A particle in a wavy disc with the harmonics 1 and 6

A hard wall follows (ρ cos t, ρ sin t), with ρ = 1 + 0.2 cos t − 0.05 cos 6t. Bound the lowest eigenvalue λ of the continuum −∇² inside.

Bounds, including those on the sums u and v, are rounded outwards (lower ones down, upper ones up). Percentages come from the printed bounds.

The area is 1.02125π, so Faber–Krahn gives λ ≥ 5.662. In polar coordinates, these two sums solve −∇²ψ = k²ψ exactly, for k = 2.33 and 2.46:

u = J₀(2.33r) + 0.44 J₁(2.33r) cos θ + 0.04 J₂(2.33r) cos 2θ + 0.01 J₃(2.33r) cos 3θ + 0.01 J₄(2.33r) cos 4θ + 0.15 J₅(2.33r) cos 5θ − 13 J₆(2.33r) cos 6θ
v = J₀(2.46r) + 0.56 J₁(2.46r) cos θ + 0.01 J₂(2.46r) cos 2θ + 0.33 J₄(2.46r) cos 4θ − 0.11 J₅(2.46r) cos 5θ − 8.7 J₆(2.46r) cos 6θ

Along the part of the wall that symmetry doesn't repeat, with each term rounded to four decimals and left out if that gives zero:

t | r | u on the wall | v on the wall
0° | 1.150 | −0.1333 + 0.1970 + 0.0187 + 0.0025 + 0.0009 + 0.0040 − 0.0805 = 0.0093 | −0.1968 + 0.2240 + 0.0048 + 0.0364 − 0.0037 − 0.0723 = −0.0076
15° | 1.193 | −0.1768 + 0.1769 + 0.0165 + 0.0019 + 0.0005 + 0.0012 = 0.0202 | −0.2373 + 0.1963 + 0.0042 + 0.0204 − 0.0011 = −0.0175
30° | 1.223 | −0.2051 + 0.1497 + 0.0096 − 0.0006 − 0.0045 + 0.1125 = 0.0616 | −0.2631 + 0.1628 + 0.0024 − 0.0220 + 0.0042 + 0.1007 = −0.0150
45° | 1.141 | −0.1243 + 0.1412 − 0.0017 − 0.0009 − 0.0027 = 0.0116 | −0.1883 + 0.1612 − 0.0355 + 0.0025 = −0.0601
60° | 1.050 | −0.0214 + 0.1122 − 0.0088 − 0.0021 − 0.0003 + 0.0013 − 0.0487 = 0.0322 | −0.0888 + 0.1331 − 0.0023 − 0.0136 − 0.0012 − 0.0440 = −0.0168
75° | 1.052 | −0.0235 + 0.0580 − 0.0152 − 0.0015 + 0.0003 + 0.0026 = 0.0207 | −0.0908 + 0.0687 − 0.0040 + 0.0136 − 0.0024 = −0.0149
90° | 1.050 | −0.0214 − 0.0175 + 0.0007 + 0.0487 = 0.0105 | −0.0888 − 0.0046 + 0.0271 + 0.0440 = −0.0223
105° | 0.948 | 0.1051 − 0.0632 − 0.0137 + 0.0012 + 0.0002 − 0.0016 = 0.0280 | 0.0380 − 0.0774 − 0.0036 + 0.0096 + 0.0015 = −0.0319
120° | 0.850 | 0.2351 − 0.1271 − 0.0070 + 0.0013 − 0.0002 − 0.0005 − 0.0148 = 0.0868 | 0.1717 − 0.1594 − 0.0019 − 0.0066 + 0.0005 − 0.0135 = −0.0092
135° | 0.859 | 0.2236 − 0.1794 + 0.0009 − 0.0003 + 0.0007 = 0.0455 | 0.1597 − 0.2245 − 0.0136 − 0.0007 = −0.0791
150° | 0.877 | 0.1992 − 0.2186 + 0.0072 − 0.0002 + 0.0010 + 0.0176 = 0.0062 | 0.1344 − 0.2724 + 0.0019 − 0.0073 − 0.0010 + 0.0161 = −0.1283
165° | 0.807 | 0.2935 − 0.2472 + 0.0113 − 0.0008 + 0.0001 − 0.0002 = 0.0567 | 0.2327 − 0.3125 + 0.0030 + 0.0055 + 0.0002 = −0.0711
180° | 0.750 | 0.3705 − 0.2552 + 0.0117 − 0.0009 + 0.0002 − 0.0006 − 0.0072 = 0.1185 | 0.3138 − 0.3258 + 0.0032 + 0.0084 + 0.0005 − 0.0066 = −0.0065

A fine grid with a bound on the second derivative proves u ≥ 0.0062 and v ≤ −0.0065 on the whole wall. As v(0) = 1, a nodal domain of v lies inside, so λ ≤ 2.46² = 6.0516. If u were negative somewhere inside, that nodal domain would have the level 2.33², and so by Faber–Krahn an area of at least 1.065π. The area 1.02125π is too small. So u is positive, and by Barta λ ≥ 2.33² = 5.4289, which falls short of the first bound. Linear programs for the coefficients, which must leave a margin for the gaps in the grid, give:

highest order | lower | upper | gap/upper | time
0 | 3.8 | 10.3 | 63% | 0.2 s
1 | 5.11 | 6.35 | 20% | 0.5 s
2 | 5.15 | 6.29 | 18% | 0.4 s
4 | 5.15 | 6.27 | 18% | 0.5 s
7 | 5.62 | 5.89 | 4.6% | 0.8 s
11 | 5.702 | 5.803 | 1.7% | 1.2 s
17 | 5.735 | 5.771 | 0.62% | 1.7 s

The best lower bound, 5.735, beats Faber–Krahn by 1.3%.